Lower bounds from spin-reflection positivity for a 12-site piece of the triangular lattice in the attractive Hubbard model

The sites, with one orbital each, lie on a triangular grid:

       1
 2   3
   4   5   6   7
 8       9  10
  11  12

The 17 nearest-neighbour bonds are 2–3–4–5–6–7, 9–10, 11–12, 1–3, 2–4, 3–5, 4–8, 5–9, 6–9, 6–10, 7–10, 8–11 and 9–12. The Hamiltonian is H = −t Σ hᵢⱼ + U Σ nᵢ↑nᵢ↓, where hᵢⱼ = Σσ (c†ᵢσ cⱼσ + h.c.) hops along a bond. Here t = 1 and U = −3, so energies are in units of t.

E(N) is the lowest energy of this finite lattice model with N electrons. We certify E(4) and its even neighbours.

Bounds are rounded outwards (lower ones down, upper ones up), unless marked ≈. Differences and percentages come from the printed numbers, and errors marked < are rounded up.

Every multiplet of 4 electrons has a state with two of each spin. Its amplitudes form a 66×66 matrix W, indexed by the up and down occupations a and b. H acts as L(W) = TW + WT + D∘W, where T is the one-body operator for two spinless fermions, ∘ multiplies entries and D(a, b) = −3a·b. So D is minus a Gram matrix.

Replacing a Hermitian W by |W| can't raise that term and changes no other, so some lowest state has W₀ ⪰ 0 (Lieb). If W ≻ 0 and L(W) ⪰ eW, then E(4) tr(W₀W) = tr(W₀L(W)) ≥ e tr(W₀W). This matrix form of Barta's bound needs only 66×66 factorizations for 4,356 amplitudes. The one-electron levels are −3.306, −2.469, −1.507, −0.743, −0.431, −0.055, 0.559, 1, 1.196, 1.688, 1.817 and 2.251. W = 1 has L(W) = 2T − 6, so the lowest two give e ≈ 2×(−5.775) − 6 = −17.550. The best determinant found gives −13.02092 and a converged Lanczos vector −13.51210. Errors below are measured from the latter, as shares of the correlation energy between the two, 0.49118.

The matrix exp(−βT) is a number-projected BCS state, and multiplying its entries by exp(−gD), a Gutzwiller factor, keeps it positive. With tr W² = 1 and δ = 10⁻⁷ added to the diagonal, the largest e and the Rayleigh quotient bracket E(4) (a dash is below −100):

β | g = 0 | g = 0.05 | g = 0.1 | g = 0.2 | g = 0.3
0.3 | [−14.6, −10.9] | [−14.8, −10.5] | [−15.0, −10.1] | [−15.4, −9.2] | [−15.8, −8.5]
0.5 | [−18.1, −12.2] | [−14.03, −12.0] | [−14.22, −11.7] | [−14.7, −10.9] | [−15.1, −10.0]
0.7 | [−51, −12.73] | [−17.2, −12.76] | [−13.86, −12.64] | [−14.24, −12.0] | [−14.7, −11.1]
1.5 | [–, −12.96] | [−36, −13.22] | [−18.6, −13.36] | [−14.00, −13.25] | [−14.28, −12.62]
3 | [–, −12.96] | [−46, −13.23] | [−33, −13.40] | [−24, −13.36] | [−20.1, −12.80]
10 | [–, −12.95] | [–, −13.22] | [–, −13.40] | [–, −13.36] | [–, −12.81]

The best lower bound here, at β = 0.7 and g = 0.1, errs by 71%, and the best upper bound, at β = 3 and g = 0.1, by 23%. The latter state's own lower bound is worse than that of W = 1. Lanczos vectors grown from W = 1 needn't be positive, so δ is tuned for their lower bounds.

steps | least eigenvalue of W | δ | E(4) ≥ | error | E(4) ≤ | error
4 | −0.03 | 0.1 | −14.13 | 126% | −12.516 | 203%
8 | −0.01 | 0.1 | −14.48 | 197% | −13.480 | 6.5%
12 | −5×10⁻⁴ | 0.003 | −14.02 | 103% | −13.51180 | 0.061%
16 | 3×10⁻⁵ | 0.001 | −13.64 | 26% | −13.51210 | <0.003%

After 53 Lanczos steps, W's eigenvalues begin 0.958, 0.154, 0.132, 0.119 and 0.094. With δ = 10⁻⁷ it proves −13.51213 ≤ E(4) ≤ −13.51210, in 0.02 s. Other sectors go the same way.

N | size of W | free electrons | E(N) ≥ | E(N) ≤ | E(N) − E(N − 2)
2 | 12 | −6.612 | −7.2866 | −7.2865 | –
4 | 66 | −11.550 | −13.5122 | −13.5121 | [−6.2257, −6.2255]
6 | 220 | −14.564 | −18.1305 | −18.1304 | [−4.6184, −4.6182]
8 | 495 | −16.050 | −21.8434 | −21.8433 | [−3.7130, −3.7128]

So at N = 4 the next pair costs 1.6071 to 1.6075 more than the last, against 1.924 for free electrons.